Ground state of 24 particles with the inverse-cube repulsion 1/r³ in a hard-walled disc

24 identical classical particles are confined to the disc ρ ≤ 1 in 2 dimensions. Each of the 276 pairs adds v = 1/r³, with r the straight-line distance. Enclose the lowest energy E₀ over all configurations.

Bounds, including the cost of any other n, are rounded outwards (lower ones down, upper ones up). Gaps come from the printed bounds.

The tangent in r² at r = 1.44 gives v ≥ 0.83724 − 0.24226r² (rounded outwards). All points lie in a ball of squared radius 1, so Σ_pairs r² ≤ 576, and E₀ ≥ 91. A regular 24-gon at ρ = 1 has the distances 0.261, 0.518, 0.765, 1, 1.218, 1.414, 1.587, 1.732, 1.848, 1.932, 1.983, 2. Unrounded, they give v = 56.2, 7.21, 2.23, 1.00, 0.554, 0.354, 0.250, 0.192, 0.159, 0.139, 0.128, 0.125, so E₀ ≤ 1644.

The best of 600 numerical descents (no symmetry), with its particles grouped by ρ, and with distances and energies from the unrounded positions:
particles | ρ | azimuths φ (°) | nearest r | Σv within
1 | 0 | – | 0.533 | 0
7 | 0.533 | 49 100 152 203 255 306 357 | 0.463 | 88.87
16 | 1 | 0 22 45 67 90 113 135 158 180 202 225 247 270 292 315 337 | 0.389 | 331.53
Pairs between rows add 46.13 (1 with 2), 16.00 (1 with 3), 234.58 (2 with 3). The total, verified and rounded up, gives E₀ ≤ 717.11.

Let K(x, x′) = Σ_m K_m(ρ, ρ′) cos m(φ − φ′). If each K_m is a positive semidefinite form in a few functions of ρ, then Σ_ij K, with i = j included, is a sum of squares. Subtracting it and sharing the one-body terms among the pairs gives E₀ ≥ 276 min [v − 2K(x, x′) + W(x) + W(x′)] with W = −K(x, x)/23. With functions adapted to the trial configuration above, a semidefinite program picks K at sampled positions, and the minimum is then bounded rigorously on small cells that cover all positions. Its dual, the relaxed optimum, is a pair distribution that no configuration need have. The table gives its (uncertified) particle count and mean ρ in zones cut midway between the rows above. Gaps are relative to 24a|v′(a)| = 1223, with a = 0.389 the median nearest distance.
functions for m = 0, 1, … | relaxed optimum | lower bound | gap | seconds
3 2 2 1 1 | 0.97 at 0.2, 1.14 at 0.37, 21.89 at 1 | 359 | 29% | 6.4
4 3 2 2 2 1 1 1 | 0.74 at 0.21, 4.89 at 0.46, 18.37 at 1 | 577 | 11% | 7.3
6 4 4 3 3 3 2 2 1 1 1 1 | 1 at ≈0, 6.89 at 0.53, 16.11 at 1 | 697.5 | 1.6% | 9.4
8 6 6 5 5 4 4 4 3 3 3 2 2 1 1 1 1 | 1 at ≈0, 7.36 at 0.54, 15.64 at 1 | 714.95 | 0.18% | 16
10 9 8 8 7 7 6 6 5 5 5 4 4 4 3 3 2 2 2 1 1 1 1 1 | 1 at ≈0, 7.31 at 0.54, 15.69 at 1 | 714.91 | 0.18% | 38
Where the bound falls, the larger basis gained less than was lost in solving and verifying.

A harmonic costs nothing on a thin ring where its own sum vanishes. On the trial's largest row, the unrounded angles give Σ_ij cos m(φ − φ′) = 0, 4×10⁻⁵, 0, 0, 9×10⁻⁸, 0, 0.01, 0, 0.01, 0, 8×10⁻⁸, 2×10⁻⁸, 0, 0.002 for m = 1 to 14. Of the best kernel's gap of 2.16 (with shares from unrounded values), 29% is the trial's Σ_ij K, led by m = 0 (26%). Passing from sampled positions to whole cells loses 32%, and the rest is pairs above the minimum.

The number n of particles with ρ < 0.78125 is 8 in the trial and 8.36 in the best kernel's relaxed optimum. Once n is fixed, pairs with two, one or no particles there can have separate minima. For n = 8 a new kernel gives 28 × 1.64589 + 128 × 2.59636 + 120 × 2.81485 ≥ 716.20. One more kernel is made for n = 0 to 7 together and one for n = 9 to 24 together (32 s in all), and each n takes the best bound from any kernel, the earlier ones included:
n | E, at least
0 to 5 | 785.89
6 | 761.92
7 | 736.46
8 | 716.20
9 | 718.60
10 | 728.58
11 to 24 | 737.92
Every ground state thus has n = 8, and any other n costs at least 1.4 more. In all, 716.20 ≤ E₀ ≤ 717.11, a gap of 0.074% against the tangent's 51%.